A Delsarte–Yudin test of the matrices of PGL(2, 4) as a ground state of 1/r⁶ on S¹⁵

N = 60 classical particles lie on the unit sphere in ℝ¹⁶, and r is the chord between two. The energy E sums 1/r⁶ over all 1770 pairs, and E₀ is its minimum. The candidate is the Möbius maps of the projective line over GF(4), as orthogonal 4×4 matrices on the vectors of zero sum, scaled to unit Frobenius norm.

Bounds are rounded outwards (lower ones down, upper ones up). Unlike other decimals, differences from a bound (also as percentages) use its printed value.

If g⁻¹g′ fixes j points, the inner product of g and g′ is (j − 1)/4. Besides the identity, the group has 24 elements with j = 0, 15 elements with j = 1, 20 elements with j = 2.

With t = x·y = 1 − r²/2, a pair has f(t) = 1/(2 − 2t)³. The zonal polynomials of S¹⁵ are P₁ = t, P₂ = (16t² − 1)/15, P₃ = (6t³ − t)/5, P₄ = (120t⁴ − 36t² + 1)/85, P₅ = (88t⁵ − 40t³ + 3t)/51, … Decimals are calculated from unrounded values, and then rounded.
t | partners n | f | P₂ | P₃ | P₄ | P₅
−1/4 | 24 | 8/125 | 0 | 1/32 | −5/544 | −9/2176
0 | 15 | 1/8 | −1/15 | 0 | 1/85 | 0
1/4 | 20 | 8/27 | 0 | −1/32 | −5/544 | 9/2176
So E/N = ½ Σ n f = 252097/54000. The candidate's structure factors S_k = 1 + Σ n P_k are S₁ = 0, S₂ = 0, S₃ = 9/8, S₄ = 105/136, S₅ = 535/544, so it's a 2-design. Any configuration's S_k are sums of squares, and for h = Σ c_k P_k,
2E/N = 60c₀ − h(1) + Σ n (f − h) + Σ_(k≥1) c_k S_k.
A bound needs h ≤ f and c₁, c₂, … ≥ 0.

Interpolating f at its own −1/4, −1/4, 0, 0, 1/4, 1/4 gives Newton coefficients 8/125, 96/625, 226/625, 406/625, 26456/16875, 55328/16875, and h = 15851/81000 + (290131/405000) P₁ + (3397/2500) P₂ + (252346/111375) P₃ + (85612/50625) P₄ + (117572/61875) P₅. It proves E₀/N ≥ 1.806, and misses the candidate by (c₃S₃ + c₄S₄ + c₅S₅)/2 ≈ 2.86.

In an ideal 3-design, the 59 partners would have Σt = −1, Σt² = 11/4, Σt³ = −1. Gauss quadrature puts them at the roots of 172t² + 60t − 7, that is at −0.4411, 0.0923, with weights 12.08, 46.92. Let h touch f nearby. The divided differences of f at −3/7, −3/7, 1/7, 1/7 are
order 0: 343/8000, 343/8000, 343/1728, 343/1728
order 1: 7203/80000, 117649/432000, 2401/3456
order 2: 0.31902, 319333/432000
order 3: 117649/160000
Newton's products expand as
t + 3/7 = 3/7 + P₁
(t + 3/7)² = 193/784 + (6/7) P₁ + (15/16) P₂
(t + 3/7)²(t − 1/7) = 101/5488 + (67/294) P₁ + (75/112) P₂ + (5/6) P₃
So h = 0.17353 + 0.53105 P₁ + 0.79148 P₂ + (117649/192000) P₃. The slack f − h = (2401/4320000)(t + 3/7)²(t − 1/7)²(2033 − 3206t + 1323t²)/(1 − t)³ is nonnegative on [−1, 1). Hence E₀/N ≥ (60c₀ − h(1))/2 ≈ (60 × 0.17353 − 28469/13500)/2, and
4.151 ≤ E₀/N ≤ 4.669.

These bounds differ by 0.518, which is 33% of the 1.59 saved over random positions. Of the slack, 9.5% comes from t = −1/4, 6.1% from t = 0, 17.7% from t = 1/4 and 66.7% from S₃. The candidate is not a ground state: numerical descent reaches a verified E/N ≤ 4.235, which is below the candidate's E/N by 0.433, or 84% of the gap. So 4.151 ≤ E₀/N ≤ 4.235.

Lower degrees give 3.5 (degree 1, contacts at −0.017) and 3.87 (degree 2, contacts at −1, 0.03).